Closed-form bounds for an open chain of 10 sites in the Hubbard model

The 10 sites have one orbital each, and the nine bonds are 1–2–…–10. The Hamiltonian is H = −t Σ hᵢⱼ + U Σ nᵢ↑nᵢ↓, where hᵢⱼ = Σσ (c†ᵢσ cⱼσ + h.c.) hops along a bond. Here t = 1 and U = 3, so energies are in units of t.

We bracket E₀, the lowest energy of this finite lattice model with 10 electrons, from the bond graph and its spectrum. Working figures are rounded, while bounds come from interval arithmetic.

Bounds are rounded outwards (lower ones down, upper ones up), and working figures to the nearest. Gaps and percentages come from the printed bounds.

The graph is bipartite, with the five sites 1, 3, 5, 7 and 9 on one sublattice and five on the other, so by Lieb's theorem the ground state has spin 0. Its adjacency matrix A has no zero eigenvalues, and the eigenvalues are ±x, where y = x² solves y⁵ − 9y⁴ + 28y³ − 35y² + 15y − 1 = 0. So x = 1.91899, 1.68251, 1.30972, 0.83083 and 0.28463. Dropping the repulsion gives E₀ ≥ −2Σx ≥ −12.054.

Langer and Mattis's bound splits H − 7.5 by spin, into two copies of Tσ + 0.75Σsᵢ(nᵢσ − ½), where Tσ is one spin's hopping and sᵢ = 2nᵢ,−σ − 1 = ±1 is conserved. With s the diagonal matrix of those signs, each is at least −½tr√(A² + 0.5625 − 0.75(As + sA)). Changing sign on one sublattice reverses only the last term, so by concavity it can be dropped:
E₀ ≥ 7.5 − tr√(A² + 0.5625) ≈ 7.5 − 2(2.0603 + 1.8421 + 1.5093 + 1.1193 + 0.8022) = −7.1664, and the certified bound is E₀ ≥ −7.167.

Counting closed walks avoids the eigenvalues. From tr A² = 18, Jensen's inequality gives E₀ ≥ 7.5 − 10√(9/5 + 0.5625) ≥ −7.871. The graph has nine bonds, eight two-bond paths and seven three-bond paths, so tr A⁴ = 2×9 + 4×8 = 50 and tr A⁶ = 2×9 + 12×8 + 6×7 = 156. The Gauss rule with these moments of y = x² has nodes at the roots of 4y² − 15y + 7, 0.546 and 3.204, with weights 5.282 and 4.718. It can only overestimate √(y + 0.5625), whose fourth derivative is negative, so E₀ ≥ −7.218, which recovers 93% of the 0.704 that Jensen lost.

For upper bounds, let the two spins fill the negative levels of −A with opposite staggered potentials ±Δ. At Δ = 1, with ω = √(x² + Δ²), each eigenvalue ±x contributes −x²/ω to the hopping energy and Δ/ω to the total staggered moment.

x | eigenvalues | ω | x²/ω | Δ/ω
1.91899 | 2 | 2.1639 | 1.7018 | 0.4621
1.68251 | 2 | 1.9573 | 1.4463 | 0.5109
1.30972 | 2 | 1.6478 | 1.0410 | 0.6069
0.83083 | 2 | 1.3001 | 0.5309 | 0.7692
0.28463 | 2 | 1.0397 | 0.0779 | 0.9618

The hopping energy is −9.5958, and the moment per site is m = 0.66218. Each site's double occupancy is (1 − mᵢ²)/4, and uneven moments only lower the total, so this spin-density wave's repulsion is at most 7.5(1 − m²) ≈ 4.2114, and E₀ ≤ −5.384. A self-consistent unrestricted determinant reaches −5.411, with |n↑ − n↓| = 0.78 (1, 10), 0.63 (3, 8), 0.62 (4, 5, 6, 7) and 0.60 (2, 9) on the sites in brackets.

The free determinant Φ can also be mixed with Σ(nᵢ↑ − ½)(nᵢ↓ − ½)Φ. Φ's bond orders pᵢⱼ = (sign A)ᵢⱼ are 0.858 (1–2), 0.500 (2–3), 0.747 (3–4), 0.544 (4–5) and 0.730 (5–6) up to symmetry. Before rounding, they have Σp⁴ = 2.3554 over all pairs and Σp³ = 3.0553 over bonds. By Wick's theorem the new state has norm² v = (10 + 2×2.3554)/16 = 0.9194, and lies (12.0534 + 2×3.0553)/(4v) = 4.9391 above Φ. This two-state mixture has about −4.5534 + 2.46955 − √(2.46955² + 9v), and gives E₀ ≤ −5.875.

A product of singlets puts the two-electron ground state on 1–2, 3–4, 5–6, 7–8 and 9–10 (1.5 − √6.25 = −1.0000 each). The other four bonds average to zero, so E₀ ≤ −5.000.

With the two-state mixture, −7.167 ≤ E₀ ≤ −5.875, a gap of 22% of that state's binding energy from separate sites. Redoing the closed-form constructions at other U, with Δ retuned (to 0, the free determinant, for U ≤ 1), gives:

U | E₀ ≥ | ≤ spin-density wave | ≤ two-state mixture | ≤ product of singlets | gap to the best of these
0.5 | −10.904 | −10.803 | −10.849 | −8.827 | 0.51%
1 | −9.933 | −9.553 | −9.732 | −7.807 | 2.1%
2 | −8.371 | −7.144 | −7.710 | −6.180 | 8.6%
4 | −6.218 | −4.232 | −4.145 | −4.142 | 47%
8 | −3.924 | −2.215 | 2.358 | −2.360 | 66%
16 | −2.161 | −1.120 | 14.877 | −1.231 | 76%